Quadrupole sum rules for the m = 1 state of planar hydrogen with flux 1/3, and the bounds that they give

In atomic units and the continuum, H = −½∇² − 1/r in the plane, with an Aharonov–Bohm flux at the origin that shifts each angular momentum m to m + 1/3 (with solutions regular there), and ψ is its nodeless state with m = 1, of energy E = −18/121. The operator W = (x + iy)² raises its angular momentum by 2. Let w be the weights of the normalized Wψ on the levels of H, continuum included, and ω their energies above E, in units of 2|E|. From the sums t_k = Σw/ωᵏ, bound the weight w₁ of the lowest line; and this channel's mean excitation energy I, defined by t₋₁ ln I = Σwω ln ω. Bounds are rounded outwards. Widths are taken from the printed bounds; other table entries, intermediate steps and diagnostics use unrounded values.

With s = 6r/11, the reduced radial function of Wψ is g = s^(23/6) e⁻ˢ, with the moments ⟨s⁻²⟩ = 9/115, ⟨s⁻¹⟩ = 6/23, ⟨s⟩ = 13/3, ⟨s²⟩ = 377/18 and ⟨s³⟩ = 3016/27. In its channel, K = (H − E)/(2|E|) acts as K sʲg = [(j + 2)sʲ⁻¹ − ½j(j + 20/3)sʲ⁻²]g. Its lowest levels are ω₁ = ½(1 − (11/23)²) = 204/529 and ω₂ = ½(1 − (11/29)²) = 360/841, and the continuum starts at ½. Since Kg = 2g/s, t₋₁ = 12/23 and t₋₂ = 36/115.

Inverse powers stay polynomial (Dalgarno–Lewis). Matching from the top power down gives K⁻¹g = (23/36 + s/3)g, K⁻²g = (1127/1296 + 49s/108 + s²/12)g and K⁻³g = (177077/116640 + 7699s/9720 + 751s²/4320 + s³/60)g. So t₁ = 23/36 + 13/9 = 25/12, t₂ = ‖K⁻¹g‖²/‖g‖² = 529/1296 + 299/162 + 377/162 = 1979/432, and likewise t₃ = 162569/15552, t₄ = 13713623/559872 and t₅ = 5898846679/100776960. All sums to t₁₈ take 32 ms in exact arithmetic. They are moments in u = 1/ω, which lies between 0 and 529/204. Gauss's rule with k free nodes matches 2k moments, and Radau's, with one more node fixed, matches 2k + 1. If a function's next derivative keeps one sign, so does the error of either.

Under the weights w, u has mean 25/12 and variance 1979/432 − (25/12)² = 13/54. Cantelli's inequality limits the line at u₁ = 529/204 to w₁ ≤ (13/54)/(13/54 + (26/51)²) = 289/601 ≈ 0.4809. Every other state has u ≤ u₂ = 841/360, where u(u − u₂) ≤ 0. So w₁ ≥ (t₂ − u₂t₁)/(u₁(u₁ − u₂)) = (−247/864)/0.66650 ≈ −0.4290, which says nothing. Higher rungs use the best p(u)² of degree 2k from above, and u(u − u₂)p(u)² from below.
k | last sum used | lower | upper | width/w₁
1 | t₂ | 0 | 0.481 | 152%
2 | t₄ | 0.222 | 0.367 | 46%
3 | t₆ | 0.298 | 0.332 | 11%
4 | t₈ | 0.3122 | 0.3204 | 2.6%
5 | t₁₀ | 0.3149 | 0.3170 | 0.67%
6 | t₁₂ | 0.31554 | 0.31602 | 0.15%
The closed-form spectrum gives w₁ = 0.315692 to six digits (uncertified).

For I, −ln u has positive even derivatives, so Gauss's rule for the weights wω is too low. Those of −u ln u are negative, so the rule for wω² is too high. One node each gives t₋₁/t₀ = 12/23 ≤ I ≤ t₋₂/t₋₁ = 3/5. Two nodes are the roots of 299/108 − 127u/36 + u² and of 115/54 − 115u/36 + u². They put 0.1928 at 1.178 and 0.3289 at 2.349 in the first case, and 0.1398 at 0.9480 and 0.1733 at 2.246 in the second.
k | last sum used | lower | upper | width/I
1 | t₀ | 0.521 | 0.600 | 14%
2 | t₂ | 0.5492 | 0.5543 | 0.92%
3 | t₄ | 0.55177 | 0.55256 | 0.14%
4 | t₆ | 0.55218 | 0.55237 | 0.034%
5 | t₈ | 0.552276 | 0.552331 | 0.010%
6 | t₁₀ | 0.552303 | 0.552322 | 0.0034%
The closed-form spectrum gives I = 0.552318 to six digits (uncertified).